Bazley's bounds for a two-electron quantum dot, with screened Coulomb repulsion

Two electrons in ℝ² have H = ½(p₁² + p₂² + r₁² + r₂²) + V in oscillator units, with V = 2/(r + r³) at distance r. E is the lowest level with relative angular momentum 0 (a singlet) and an unexcited centre of mass.

Bounds are rounded outwards (lower ones down, upper ones up). Gaps and other percentages come from the printed numbers.

Write the state as f(r) times the free exp(−r²/4). On f, H = 2 + K + V, and means ⟨…⟩ have the weight r exp(−r²/2). Here Krᵏ = k rᵏ − k² rᵏ⁻², so Kr² = −4 + 2r² and Kr⁴ = −16r² + 4r⁴. ⟨Krᵏ⟩ = 0 and ⟨r⟩ = μ = √(π/2) ≈ 1.253314 give ⟨r²⟩ = 2, ⟨r³⟩ = 3μ, ⟨r⁴⟩ = 8, ⟨r⁵⟩ = 15μ, ⟨r⁶⟩ = 48, ⟨r⁷⟩ = 105μ, ⟨r⁸⟩ = 384, ⟨r⁹⟩ = 945μ and ⟨r¹¹⟩ = 10395μ.

K has eigenfunctions f₀ = 1, f₁ = 1 − (1/2)r² and f₂ = 1 − r² + (1/8)r⁴, at 0, 2 and 4, and ⟨f₁²⟩ = ⟨1 − r² + (1/4)r⁴⟩ = 1 − 2 + 2 = 1 and ⟨f₂²⟩ = ⟨1 − 2r² + (5/4)r⁴ − (1/4)r⁶ + (1/64)r⁸⟩ = 1 − 4 + 10 − 12 + 6 = 1. If P projects on the first n, Schwarz's inequality gives Bazley's V ≥ P(PV⁻¹P)⁻¹P. K plus this smaller operator is an n × n matrix with all other levels untouched, so its levels are lower bounds. V⁻¹ = (r + r³)/2 needs
⟨f₀|r + r³|f₀⟩ = ⟨r + r³⟩ = μ + 3μ = 4μ
⟨f₀|r + r³|f₁⟩ = ⟨r + (1/2)r³ − (1/2)r⁵⟩ = μ + (3/2)μ − (15/2)μ = −5μ
⟨f₁|r + r³|f₁⟩ = ⟨r − (3/4)r⁵ + (1/4)r⁷⟩ = μ − (45/4)μ + (105/4)μ = 16μ
⟨f₀|r + r³|f₂⟩ = ⟨r − (7/8)r⁵ + (1/8)r⁷⟩ = μ − (105/8)μ + (105/8)μ = μ
⟨f₁|r + r³|f₂⟩ = ⟨r − (1/2)r³ − (7/8)r⁵ + (9/16)r⁷ − (1/16)r⁹⟩ = μ − (3/2)μ − (105/8)μ + (945/16)μ − (945/16)μ = −(109/8)μ
⟨f₂|r + r³|f₂⟩ = ⟨r − r³ − (3/4)r⁵ + r⁷ − (15/64)r⁹ + (1/64)r¹¹⟩ = (523/16)μ.
Normalized, V⁻¹ ≈ [[2.507, −3.133, 0.6267], [−3.133, 10.03, −8.538], [0.6267, −8.538, 20.48]], which is inverted before rounding.
n = 1 gives the level 2/(4μ) ≈ 0.399 < 2, so E − 2 ≥ 0.398.
For n = 2, inverting and adding K gives [[0.6547, 0.2046], [0.2046, 2.1637]], with lowest eigenvalue 1.4092 − √(0.7545² + 0.2046²) ≈ 0.627 < 4, so E − 2 ≥ 0.627.
For n = 3, inverting and adding K gives [[0.825, 0.366, 0.127], [0.366, 2.317, 0.121], [0.127, 0.121, 4.095]], with lowest eigenvalue 0.737 < 6, so E − 2 ≥ 0.737.

Rayleigh–Ritz in the same functions gives upper bounds. Here are the bounds on E − 2, with gaps relative to V's shift of this level, about 0.900.
n | lower | upper | gap
1 | 0.398 | 1.644 | 138%
2 | 0.627 | 0.980 | 39%
4 | 0.791 | 0.924 | 15%
8 | 0.857 | 0.909 | 5.8%
16 | 0.880 | 0.904 | 2.7%
32 | 0.888 | 0.902 | 1.6%
The last step divides the gap by 2.7/1.6 ≈ 1.7 ≈ 2^0.8, and 87% of the rest is the lower bound's, measured from the middle of the final enclosure. Even functions miss the cusp f′(0)/f(0) = 2. Inner projections and Rayleigh–Ritz on 12 powers of r, odd ones included (70 ms), give 0.900172323 ≤ E − 2 ≤ 0.900172417. Altogether 2.900172323 ≤ E ≤ 2.900172417.